The mixture A₁₀B₂ in a one-dimensional trap, with contact forces

Ten bosons A of mass 4 and two bosons B of mass 1 move in ℝ, each with p²/2m + ½mx² (ħ = ω = 1). A pair at distance r has V = 0.2δ(r) for AA, V = −0.2δ(r) for AB and V = 0 for BB. E is the ground-state energy.

Bounds, including those on the pairs' levels, are rounded outwards (lower ones down, upper ones up). The gap and percentages come from the printed numbers.

The total mass is 40 + 2 = 42. Post's identity makes H − 1/2 a sum of pair terms ½wp² + ½kr² + V, with k = mm′/42 and w = (m + m′)²/(42mm′). For gδ(r) the lowest level is η√(wk), where 2Γ(¾ − η/2)/Γ(¼ − η/2) = −γ and γ = g/(w³k)^¼.
pair | number | k | w | √(wk) | γ | η | level ≥
AA | 45 | 8/21 | 2/21 | 0.19048 | 1.484924 | 1.00106 | 0.1906
AB | 20 | 2/21 | 25/168 | 0.11905 | −1.50264 | −1.03694 | −0.1235
BB | 1 | 1/42 | 2/21 | 0.04762 | 0 | 0.5000 | 0.0238
So E ≥ 0.5 + 45 × 0.1906 − 20 × 0.1235 + 0.0238 = 6.6308.

The internal kinetic energy of A₁₀ and B₂ can be reshared, since any normalized mix of pᵢ − P/N, pⱼ − P′/N′ and two species' relative momentum is conjugate to r, with P and P′ their total momenta. A share s from N bosons of total mass M gives like pairs w = 4s/M, and n unlike pairs √w = Σ√(s(N − 1)²/Mn) + √((M + M′)²/42MM′n). A gives 0.758 (was 20/21) to AA and 0.242 (was 1/21) to AB; B gives 0.995 (was 20/21) to AB and 0.005 (was 1/21) to BB (30 ms to optimize).
pair | w, rounded down | √(wk) | γ | η | level ≥
AA | 0.758 × 1/10 ≥ 0.075800 | 0.1699 | 1.762 | 1.0489 | 0.1782
AB | [√(0.242 × 81/800) + √(0.995 × 1/40) + √(21/800)]² ≥ 0.22683 | 0.1470 | −1.09535 | −0.4582 | −0.0674
BB | 0.005 × 2 ≥ 0.010000 | 0.01543 | 0 | 0.5000 | 0.0077
Now E ≥ 0.5 + 45 × 0.1782 − 20 × 0.0674 + 0.0077 = 7.1787.

From above take exp(−½Σar²), with a = 0.21 for AA, 0.18 for AB and 0.029 for BB. A pair has ⟨r²⟩ = (1/2)R and ⟨δ⟩ = 1/√(πR), where R is its resistance in a network of conductances a. Modes within A have stiffness 10 × 0.21 + 2 × 0.18 = 2.46 and within B have stiffness 10 × 0.18 + 2 × 0.029 = 1.858. Energies are rounded up.
pair | R | (1/4)a(1/m + 1/m′) | (1/4)kR | ⟨V⟩ | all such pairs
AA | 2/2.46 ≈ 0.8130 | 0.0263 | 0.0775 | 0.1252 | 10.3050
AB | (9/10)/2.46 + (1/2)/1.858 + 1/3.600 ≈ 0.9127 | 0.0563 | 0.0218 | −0.1181 | −0.8000
BB | 2/1.858 ≈ 1.076 | 0.0145 | 0.0065 | 0 | 0.0210
With the centre of mass, E ≤ 10.0260.

So 7.1787 ≤ E ≤ 10.0260. The gap 2.8473 is 36% of the trial state's Σ|⟨V⟩| = 8.00, and resharing closed 16% of Post's. Gaussians of the unrounded widths overshoot the reshared levels by totals of 2.1514 for AA, 0.6646 for AB and 0.0011 for BB, leaving 0.0302 for the trial state's extra kinetic energy and rounding. Repulsion wins, as E is above the free 6.

Changing only AB gives:
V for AB | A's share to AB | Post | reshared | upper
0.2δ(r) | 0.048 | 11.490 | 11.491 | 13.835
−0.1δ(r) | 0.109 | 8.926 | 8.985 | 11.146
−0.4δ(r) | 0.51 | −1.588 | 2.390 | 7.419